Thermal correlation of the spin-½ anisotropic XY antiferromagnet in a field on the sawtooth chain at T = 10

The infinite sawtooth chain has sites A and B in each cell (x). The bonds are A–A(1), A–B, A–B(−1) and their translates, where a bare letter means cell 0. Each site has Pauli matrices X, Y, Z, and H is the sum of 2 XᵢXⱼ + YᵢYⱼ over bonds and −2 Zᵢ over sites. Bound ⟨X₁X₂⟩, where spin 1 is on A and spin 2 is on A(1), in any equilibrium state at temperature T = 10 that has all of H's symmetries.

Bounds are rounded outwards (lower ones down, upper ones up), unless marked "about". Gaps come from the printed numbers.

In equilibrium no local operator a can lower the free energy, which gives the energy–entropy balance ⟨a†[H,a]⟩/T ≥ ⟨a†a⟩ ln(⟨a†a⟩/⟨aa†⟩). The right side is convex, and so at least its tangent (1 + t)⟨a†a⟩ − c⟨aa†⟩ whenever c ≥ eᵗ.

Number the nearby sites 3 = A(−1), 4 = B, 5 = B(−1), 6 = A(2), 7 = B(1). Then [H, X₁] = −2iZ₁Y₂ − 2iZ₁Y₃ − 2iZ₁Y₄ − 2iZ₁Y₅ − 4iY₁ and [H, Z₁] = −4iY₁X₂ − 4iY₁X₃ + 2iX₁Y₂ + 2iX₁Y₃ − 4iY₁X₄ + 2iX₁Y₄ − 4iY₁X₅ + 2iX₁Y₅, and so on. Symmetry, with complex conjugation, reduces the averages needed below to m₁ = ⟨X₁X₂⟩, m₂ = ⟨Y₁Y₂⟩, m₃ = ⟨Z₁Z₂⟩, m₄ = ⟨Z₁⟩, m₅ = ⟨Y₁Y₄⟩, m₆ = ⟨Y₂Y₃⟩, m₇ = ⟨Y₂Y₅⟩, m₈ = ⟨X₁X₄⟩, m₉ = ⟨X₂X₃⟩, m₁₀ = ⟨X₂X₅⟩, m₁₁ = ⟨Z₁Y₂Y₃⟩, m₁₂ = ⟨Z₁Y₂Y₅⟩, m₁₃ = ⟨Y₁Z₂Y₄⟩, m₁₄ = ⟨Z₁X₂X₃⟩, m₁₅ = ⟨Z₁X₂X₅⟩ and m₁₆ = ⟨X₁Z₂X₄⟩. Each inequality is scaled to whole numbers.

For a lower bound:
a = Z₂ − iX₁Y₂ − iY₁X₂ + Z₁ has ⟨a†a⟩ = 4 − 4m₁ + 4m₂ + 4m₃, ⟨aa†⟩ = 4 + 4m₁ − 4m₂ + 4m₃ and ⟨a†[H,a]⟩ = 8 − 24m₁ + 8m₃ + 32m₄ − 24m₅ − 8m₆ − 8m₇ − 16m₈ + 16m₉ + 16m₁₀, and with t = 1, c = 11/4 gives 19 + 83m₁ − 95m₂ + 19m₃ + 16m₄ − 12m₅ − 4m₆ − 4m₇ − 8m₈ + 8m₉ + 8m₁₀ ≥ 0.
a = −iY₂ + X₁Z₂ + iY₁ − Z₁X₂ has ⟨a†a⟩ = 4 − 4m₁ − 4m₂ − 4m₃, ⟨aa†⟩ = 4 + 4m₁ − 4m₂ + 4m₃ and ⟨a†[H,a]⟩ = 16 − 32m₁ − 24m₂ − 16m₃ − 8m₅ + 8m₆ + 8m₇ − 16m₈ + 16m₉ + 16m₁₀, and with t = 1, c = 11/4 gives 23 + 79m₁ − 27m₂ + 87m₃ − 4m₅ + 4m₆ + 4m₇ − 8m₈ + 8m₉ + 8m₁₀ ≥ 0.
a = Z₂ − iX₁Y₂ + iY₁X₂ − Z₁ has ⟨a†a⟩ = 4 − 4m₁ − 4m₂ − 4m₃, ⟨aa†⟩ = 4 + 4m₁ + 4m₂ − 4m₃ and ⟨a†[H,a]⟩ = 24 − 40m₁ − 32m₂ − 24m₃ − 8m₅ + 8m₆ + 8m₇ − 16m₈ + 16m₉ + 16m₁₀, and with t = 3/2, c = 9/2 gives 13 + 30m₁ + 31m₂ − 13m₃ − m₅ + m₆ + m₇ − 2m₈ + 2m₉ + 2m₁₀ ≥ 0.
The positive operator (1 + Y₂Y₄)(1 + Y₁Y₄) gives 1 + m₂ + 2m₅ ≥ 0.
The positive operator (1 + X₂X₄)(1 + X₁X₄) gives 1 + m₁ + 2m₈ ≥ 0.
Added with weights 4, 1, 12, 32, 32, these make 319 + 803m₁ − 3m₂ + 7m₃ + 64m₄ + 64m₉ + 64m₁₀ ≥ 0. As no m exceeds 1 in size, m₁ ≥ −521/803, about −0.649.

For an upper bound:
a = −Y₁Y₂ − Z₁Z₂ has ⟨a†a⟩ = 2 − 2m₁, ⟨aa†⟩ = 2 − 2m₁ and ⟨a†[H,a]⟩ = −16m₁ − 4m₂ + 8m₄ − 8m₅ − 16m₈ + 16m₉ + 16m₁₀, and with t = 0, c = 1 gives −4m₁ − m₂ + 2m₄ − 2m₅ − 4m₈ + 4m₉ + 4m₁₀ ≥ 0.
a = −iY₂ − X₁Z₂ has ⟨a†a⟩ = 2 + 2m₁, ⟨aa†⟩ = 2 − 2m₁ and ⟨a†[H,a]⟩ = −8 − 16m₁ − 4m₂ + 8m₄ − 8m₅ − 24m₈ − 8m₉ − 8m₁₀, and with t = 1/2, c = 5/3 gives −7 − 119m₁ − 6m₂ + 12m₄ − 12m₅ − 36m₈ − 12m₉ − 12m₁₀ ≥ 0.
a = X₂ − iY₂ − X₁Z₂ has ⟨a†a⟩ = 3 + 2m₁ + 2m₄, ⟨aa†⟩ = 3 − 2m₁ − 2m₄ and ⟨a†[H,a]⟩ = −12m₁ − 4m₂ + 6m₄ − 12m₅ − 24m₈ − 8m₉ − 8m₁₀ + 2m₁₁ + 2m₁₂ + 2m₁₃ − 4m₁₄ − 4m₁₅ − 4m₁₆, and with t = 1/2, c = 5/3 gives 15 − 226m₁ − 12m₂ − 172m₄ − 36m₅ − 72m₈ − 24m₉ − 24m₁₀ + 6m₁₁ + 6m₁₂ + 6m₁₃ − 12m₁₄ − 12m₁₅ − 12m₁₆ ≥ 0.
The positive operator (1 + Y₂Y₄)(1 + Y₁Y₄) gives 1 + m₂ + 2m₅ ≥ 0.
The positive operator (1 + X₂X₄)(1 + X₁X₄) gives 1 + m₁ + 2m₈ ≥ 0.
Added with weights 32, 9, 1, 96, 255, these make 303 − 1170m₁ − 2m₂ − 16m₅ − 14m₈ − 4m₉ − 4m₁₀ + 6m₁₁ + 6m₁₂ + 6m₁₃ − 12m₁₄ − 12m₁₅ − 12m₁₆ ≥ 0. As no m exceeds 1 in size, m₁ ≤ 397/1170, about 0.339.

Imposing this for every a on k connected sites, at 12 equally spaced t up to ±1.1, with stationarity and positive density matrices on k + 1 sites, is a semidefinite program. Gaps are relative to the size of a 14-site cluster's uncertified −0.15.
k | shapes of k sites | unknown averages | m₁ ≥ | m₁ ≤ | gap | time
1 | 2 | 8 | −1.000 | 0.994 | 1329% | 0.2 s
2 | 2 | 39 | −0.444 | 0.055 | 333% | 0.2 s
3 | 4 | 183 | −0.270 | −0.059 | 141% | 8 s

At k = 3, the range is [−0.913, 0.948] without the balance inequalities, [−0.485, −0.033] with only the negative t, [−0.271, −0.053] with only the positive t, and [−0.275, −0.056] with four t up to ±0.9. Leaving out stationarity gives [−0.281, −0.052]. At other temperatures, with the t spaced to suit, it is [−0.056, −0.039] at T = 40, [−0.121, −0.060] at T = 20, [−0.522, 0.012] at T = 5 and [−0.732, 0.133] at T = 5/2.